Ground-state energy in the plane of matter with the image-screened repulsion 1/r − 1/√(r² + 2.25)

Identical classical particles lie in the plane at mean density 1, with the pair energy v(r) = 1/r − 1/√(r² + 2.25). Bound e₀, the infimum of the energy per particle e over all periodic configurations, with any cell and any number of particles in it.

Bounds are rounded outwards (lower ones down, upper ones up). Gaps come from the printed bounds.

The potential is a mixture of Gaussians, v = ∫ exp(−τr²) dμ with dμ = (1 − exp(−2.25τ)) dτ/√(πτ). Each is positive and has a positive transform, so it contributes at least the larger of 0 and [(π/τ) − 1]/2. So split v at τ = π into the narrow part s and the wide part w, with ŵ(k) = ∫₀^π (π/τ) exp(−π²k²/τ) dμ. Poisson summation gives
e = b + ½ Σ n s(r) + ½ Σ m ŵ(k),
where n is the mean number of partners at distance r, m ≥ 0 is the Bragg intensity at |k| > 0 (1 for each reciprocal vector of a lattice), and transforms use exp(−2πik·x). Both sums are nonnegative, as in Onsager's argument, so e₀ ≥ b = [ŵ(0) − w(0)]/2 ≈ (7.424879 − 1.333447)/2, which rounds down to 3.045716.

Crystals, with both sums taken over all shells and their tails bounded:
crystal | first two r (n) | ½ Σ n s | first two k (m) | ½ Σ m ŵ | e, at most
triangular | 1.075 (6), 1.861 (6) | 0.01974 | 1.075 (6), 1.861 (6) | 0.01964 | 3.08510
square | 1 (4), 1.414 (4) | 0.02493 | 1 (4), 1.414 (4) | 0.02478 | 3.09543
honeycomb | 0.877 (3), 1.52 (6) | 0.04790 | 0.76 (1.5), 1.316 (6) | 0.05762 | 3.15124
kagome | 0.931 (4), 1.612 (4) | 0.042323 | 0.62 (0.67), 1.075 (0.67) | 0.069592 | 3.15764
Carried to more digits, the first has e ≤ 3.08509491701.

The sums can't both be small. For any radial Schwartz function g, Σ n g(r) − Σ m ĝ(k) = ĝ(0) − g(0), so g ≤ s and ĝ ≥ −ŵ give Cohn and Kumar's bound e₀ ≥ b + [ĝ(0) − g(0)]/2. One shell, the same in r and k, satisfies this identity for every cubic in x = πr² times e⁻ˣ if 2x² − 9x + 6 = 0 and n = m = eˣ/(2x − 1). The larger root is x = 3.686, so r = 1.0832 and n = 6.260. A cubic can thus gain at most (6.260/2)(0.006113 + 0.006085), which rounds up to 0.0382. With x = πr² and y = πk², the transform takes x, x², x³ times e⁻ˣ to 1 − y, 2 − 4y + y², 6 − 18y + 9y² − y³ times e⁻ʸ. So
g = (−0.03713 + 0.03752x + 0.0582x² − 0.01295x³) e⁻ˣ has
ĝ = (0.03909 − 0.03722y − 0.05835y² + 0.01295y³) e⁻ʸ.
Interval arithmetic proves both inequalities for this pair, which gains 0.03811: e₀ ≥ 3.0838.

Optimized polynomials, verified in the same way. Gaps are relative to the correlation energy, 1.627, by which the upper bound undercuts the 4.712 of uncorrelated particles. The shells (uncertified) are the first with a weight over 0.001 in the relaxed optimum, the cheapest n, m ≥ 0 that obey Poisson's formula to that degree. No configuration need have them.
degree | r (n) | k (m) | lower bound | gap | seconds
3 | 1.083 (6.26) | 1.083 (6.26) | 3.08389 | 0.074% | 0.08
7 | 1.075 (6.03), 1.92 (9.31) | 1.075 (6.03), 1.92 (9.31) | 3.084975 | 0.0074% | 0.1
11 | 1.075 (6.01), 1.884 (7.32) | 1.075 (6.01), 1.884 (7.32) | 3.0850590 | 0.0022% | 0.2
19 | 1.075 (6), 1.861 (6) | 1.075 (6), 1.861 (6) | 3.085094841 | 4.7×10⁻⁶% | 0.3
31 | 1.075 (6), 1.861 (6) | 1.075 (6), 1.861 (6) | 3.08509491683 | 1.1×10⁻⁸% | 0.5
So 3.08509491683 ≤ e₀ ≤ 3.08509491701.

With the g of degree 31, Σ n (s − g) is at most twice the gap of 1.8×10⁻¹⁰ in any configuration at least as good as the best crystal here. For r ≤ 0.85, s − g ≥ 0.018, so a particle averages at most 2.0×10⁻⁸ partners there, where an ideal gas has 2.3. For r ≤ 0.95, s − g ≥ 0.0036, so a particle averages at most 1.0×10⁻⁷ partners there, where an ideal gas has 2.8. For 1.25 ≤ r ≤ 1.55, s − g ≥ 0.00066, so a particle averages at most 5.5×10⁻⁷ partners there, where an ideal gas has 2.6.